Random isotopes in a harmonic square–octagon lattice: the zero-point energy

Atoms of mass 1 on the infinite square–octagon lattice (the 4.8.8 tiling, whose squares are joined by link bonds) have one displacement x each. A site has 2 square bonds and 1 link bond. A bond costs ½K(x_i − x_j)², with K = 4 (square) and 1 (link). Independently, with probability 3/4, each atom has its mass multiplied by 4.
Bound the quantum ground-state energy per atom, e, with ħ = 1.

Bounds and ranges, including those in percent, are rounded outwards (lower ends down, upper ends up). Gaps and other percentages come from the printed bounds.

Let ξ = 1 or 1/4 be the factor on an atom's inverse mass, so that ξ_k = ⟨ξᵏ⟩ = 7/16, 19/64, 67/256, 259/1024, 1027/4096. With D the force-constant matrix in mass-weighted coordinates, e = ½ tr √D per atom. This is 1.38024 to 1.38032 if every ξ = 1, and 0.69012 to 0.69016 if every ξ = 1/4. It is jointly concave in the ξ's and, as a trace norm, jointly convex in their square roots. By Jensen's inequality, the uniform crystal with ξ = 7/16 gives e ≤ 0.9130, and that with ξ = 25/64 = ⟨√ξ⟩² gives e ≥ 0.8626. The latter is also the energy of two pure domains, up to rounding.

At most μ₀ = 1 mode per atom can have ω > 0. The moments μ_k = tr Dᵏ per atom are sums over closed walks on the atoms. Staying has the weight 9/m, and stepping along a bond −K/m. Using one atom j times brings a factor ξ_j:
μ₁ = 9ξ₁ = 63/16
μ₂ = 81ξ₂ + 33ξ₁² = 7773/256
μ₃ = 729ξ₃ + 891ξ₁ξ₂ = 313875/1024
μ₄ = 6561ξ₄ + 10692ξ₁ξ₃ + 5859ξ₂² + 1152ξ₁²ξ₂ + 512ξ₁⁴ = 14271803/4096
μ₅ = 59049ξ₅ + 120285ξ₁ξ₄ + 143370ξ₂ξ₃ + 25920ξ₁²ξ₃ + 25920ξ₁ξ₂² + 23040ξ₁³ξ₂ ≈ 42126.06

Now 2e sums ω over the modes, and μ_k sums ω²ᵏ. By Hölder's inequality, e ≤ ½√(μ₀μ₁) ≤ 0.9922 and e ≥ ½√(μ₁³/μ₂) ≥ 0.7089. Polynomials that are nonnegative for ω ≥ 0 and have no odd power beyond ω, summed over the modes, do better:
(ω − 1.5)²(ω − 3.5)²(ω² + 10ω + 30.25) = ω⁶ − 34.25ω⁴ + 576.4375ω² − 1312.5ω + 833.765625 ≥ 0, so 2625e ≤ 833.765625μ₀ + 576.4375μ₁ − 34.25μ₂ + μ₃, or e ≤ 0.9029.
ω(ω − 2)²(ω − 3.5)²(596ω³ + 6556ω² + 25589ω + 37268) = 596ω⁸ − 20154ω⁶ + 246757.25ω⁴ − 1615775ω² + 1826132ω ≥ 0, so 3652264e ≥ 1615775μ₁ − 246757.25μ₂ + 20154μ₃ − 596μ₄, or e ≥ 0.8133.

Such polynomials with n double roots need the moments up to μ_2n, and the best roots are Gauss nodes. The moments are exact, from an expansion in the fluctuations of ξ with the listed number of terms.
n | μ_2n/μ_(2n−1) | terms | e ≥ | e ≤ | gap/upper bound | seconds from n − 1 to n
2 | 11.4 | 119 | 0.815 | 0.901 | 9.5% | 0.003
3 | 12.6 | 503 | 0.837 | 0.885 | 5.4% | 0.006
4 | 13.4 | 2009 | 0.8456 | 0.8742 | 3.3% | 0.008
5 | 14.0 | 7647 | 0.8514 | 0.8710 | 2.3% | 0.03
6 | 14.4 | 28675 | 0.8574 | 0.8692 | 1.4% | 0.09
8 | 15.1 | 387062 | 0.8637 | 0.8685 | 0.55% | 2
9 | 15.3 | 1401095 | 0.8645 | 0.8682 | 0.43% | 8
In all, 0.8645 ≤ e ≤ 0.8682.

The random mixture lies 0.2% to 0.7% above two pure domains, so zero-point motion strictly favours demixing. At other probabilities, with n = 8 or the domains for the lower bound:
probability | μ₁ | μ₂ | e ≥ | e ≤ | excess over domains
0.1 | 8.325 | 101.64 | 1.31162 | 1.31436 | 0.02% to 0.24%
0.25 | 7.3125 | 83.801 | 1.2097 | 1.2137 | 0.1% to 0.5%
0.5 | 5.625 | 55.921875 | 1.0380 | 1.0427 | 0.2% to 0.8%
0.9 | 2.925 | 16.141875 | 0.7591 (domains) | 0.7625 | at most 0.45%